Ground-state bootstrap of a loop of three Josephson junctions

Superconducting islands 1 and 2 and the ground, 0, are joined by the junctions 1–0 (area 0.5), 1–2 and 2–0. A junction of the default area, 1, has capacitance C and Josephson energy 4, in units of e²/2C. A further capacitance 2C joins 1–2. H = 4nᵀc⁻¹n + V, where c is the capacitance matrix in units of C, nⱼ = −i ∂/∂φⱼ counts Cooper pairs, with no cut-off, and
  V = −2 cos φ₁ − 4 cos φ₂ − 4 cos(φ₁ − φ₂).
Bound the ground energy E₀ on both sides.

Bounds, including derived ones, are rounded outwards (lower ones down, upper ones up). Gaps and growth factors come from the printed numbers.

Here c = [3.5, −3; −3, 4], so the charging energy is 3.2n₁² + 4.8n₁n₂ + 2.8n₂². The ground state is invariant under (φ₁, φ₂) → (−φ₁, −φ₂). For an angle θ, write i[H, θ] = 2κm with [θ, m] = i, and V′ = i[m, V]. The stationarity of m sin tθ is the recursion 2κt⟨m cos tθ m⟩ = ⟨V′ sin tθ⟩ − ½κt³⟨cos tθ⟩. For instance, at t = 1:
  θ = φ₁: κ = 3.2, m = n₁ + 0.75n₂, V′ = 2 sin φ₁ + 3 sin φ₂ + sin(φ₁ − φ₂)
    ⟨m cos θ m⟩ = (10 − 16⟨cos φ₁⟩ + 5⟨cos φ₂⟩ − 10⟨cos 2φ₁⟩ − 15⟨cos(φ₁ + φ₂)⟩ + 15⟨cos(φ₁ − φ₂)⟩ − 5⟨cos(2φ₁ − φ₂)⟩)/64
  θ = φ₁ − φ₂: κ = 1.2, m = (2n₁ − n₂)/3, V′ = (4 sin φ₁ − 4 sin φ₂ + 12 sin(φ₁ − φ₂))/3
    ⟨m cos θ m⟩ = (30 + 10⟨cos φ₁⟩ + 10⟨cos φ₂⟩ − 9⟨cos(φ₁ − φ₂)⟩ − 10⟨cos(2φ₁ − φ₂)⟩ − 10⟨cos(φ₁ − 2φ₂)⟩ − 30⟨cos(2φ₁ − 2φ₂)⟩)/36
  θ = φ₂: κ = 2.8, m = (6n₁ + 7n₂)/7, V′ = (12 sin φ₁ + 28 sin φ₂ − 4 sin(φ₁ − φ₂))/7
    ⟨m cos θ m⟩ = (70 + 10⟨cos φ₁⟩ − 49⟨cos φ₂⟩ − 30⟨cos(φ₁ + φ₂)⟩ + 30⟨cos(φ₁ − φ₂)⟩ − 70⟨cos 2φ₂⟩ − 10⟨cos(φ₁ − 2φ₂)⟩)/196

For a real periodic F, H is the local energy ε = (H exp F)/exp F plus a positive form in the operators ∂ⱼ − ∂ⱼF. Take
  F = 0.3 cos φ₁ + 0.6 cos φ₂ + 1.2 cos(φ₁ − φ₂)
  ∂₁F = −0.3 sin φ₁ − 1.2 sin(φ₁ − φ₂)
  ∂₂F = −0.6 sin φ₂ + 1.2 sin(φ₁ − φ₂)
  ε = −1.512 − 1.328 cos φ₁ − 2.608 cos φ₂ + 0.144 cos 2φ₁ + 0.432 cos(φ₁ + φ₂) − 2.992 cos(φ₁ − φ₂) + 0.504 cos 2φ₂ + 0.288 cos(2φ₁ − φ₂) + 0.288 cos(φ₁ − 2φ₂) + 0.864 cos(2φ₁ − 2φ₂)
A sum of squares proves ε ≥ −6.17, so E₀ ≥ −6.17. With more harmonics,
  F = 0.34 cos φ₁ + 0.82 cos φ₂ − 0.02 cos(φ₁ + φ₂) + 1.45 cos(φ₁ − φ₂) − 0.04 cos 2φ₂ − 0.08 cos(2φ₁ − 2φ₂)
  ε = −2.4143 − 1.30232 cos φ₁ − 1.87664 cos φ₂ + 0.16824 cos 2φ₁ + 0.49952 cos(φ₁ + φ₂) − 2.65904 cos(φ₁ − φ₂) + 0.50496 cos 2φ₂ − 0.03808 cos(2φ₁ + φ₂) + 0.44688 cos(2φ₁ − φ₂) − 0.15056 cos(φ₁ + 2φ₂) + 0.5844 cos(φ₁ − 2φ₂) − 0.18368 cos 3φ₂ + 0.00128 cos(3φ₁ − φ₂) + 0.00216 cos(2φ₁ + 2φ₂) + 0.8775 cos(2φ₁ − 2φ₂) + 0.00832 cos(φ₁ + 3φ₂) − 0.04768 cos(φ₁ − 3φ₂) + 0.00896 cos 4φ₂ − 0.04352 cos(3φ₁ − 2φ₂) − 0.05248 cos(2φ₁ − 3φ₂) − 0.2784 cos(3φ₁ − 3φ₂) + 0.00512 cos(2φ₁ − 4φ₂) + 0.01536 cos(4φ₁ − 4φ₂)
Now ε ≥ −5.94, so E₀ ≥ −5.94.

At level L, an operator O combines products of up to L of V's exponentials, and of up to L − 1 with one nⱼ. Every state has ⟨O†O⟩ ≥ 0, and the ground state is stationary and has ⟨O†[H, O]⟩ ≥ 0 too. The least and greatest ⟨H⟩ that they allow bound E₀, by exactly checked semidefinite duals. The gap is from the lower bound to the best trial energy, relative to the zero-point energy, E₀ − min V ≈ 4.31.

L | operators | lower, from ⟨O†O⟩ alone | lower | upper | gap | seconds
1 | 9 | −6.13 | −6.04 | none | 0.081 | 0.06
2 | 33 | −5.725 | −5.6970 | −4.68 | 0.0017 | 0.3
3 | 75 | −5.6967 | −5.68998 | −5.592 | 2.6×10⁻⁵ | 4
4 | 135 | −5.6916 | −5.6898716 | −5.642 | 9.7×10⁻⁷ | 34

Trial states give E₀ ≤ −4.21 (a product state) and E₀ ≤ −5.6898674 (all |nⱼ| ≤ 15). The bootstrap's upper bound can't pass about −5.679, the ground energy with n shifted by (0.5, 0), whose commutators are the same. With constraints left out at level 2:

restriction | lower | distance from the best trial energy grows by
no exponential multiplies an nⱼ | −5.778 | ×12
only multiples of one term's angle | −5.6990 | ×1.3
⟨O†[H, O]⟩ ≥ 0 only at level 1, stationarity kept | −5.724 | ×4.8
no product of two exponentials | −5.739 | ×6.9
no new operator uses φ₁ − φ₂ | −5.713 | ×3.2

The constraints bound other means too. The last two columns are uncertified.

mean of | certified at level 2, with ⟨H⟩ ≤ the trial energy | an optimum of ⟨O†O⟩ ≥ 0 at level 1 | product state
cos φ₁ | [0.689, 0.700] | 0.70 | 0.71
cos(φ₁ − φ₂) | [0.8262, 0.8296] | 0.83 | 0.55
cos φ₂ | [0.736, 0.747] | 0.75 | 0.77
n₁² | [0.704, 0.717] | 0.59 | 0.35
n₁n₂ | [−0.572, −0.560] | −0.48 | 0 within 10⁻⁴
n₂² | [0.859, 0.876] | 0.72 | 0.48

O = −0.1 sin φ₁ + 0.1 sin φ₂ − sin(φ₁ − φ₂) has zero mean, ⟨O[H, O]⟩ ≤ 1.042 and ⟨O²⟩ ≥ 0.308, so E₁ − E₀ ≤ 3.384 (diagonalization gives 3.180). With a flux phase of π/2 on junction 1–2 instead, level 2 and a trial state put E₀ in [−4.8507, −4.8459], higher by at least 0.839. With a flux phase of π on junction 1–2 instead, level 2 and a trial state put E₀ in [−3.4256, −3.4215], higher by at least 2.26. The harmonic approximation min V + ½Σω, with min V ≈ −10 and ω ≈ 3.58, 5.66, gives −5.38, which is provably too high.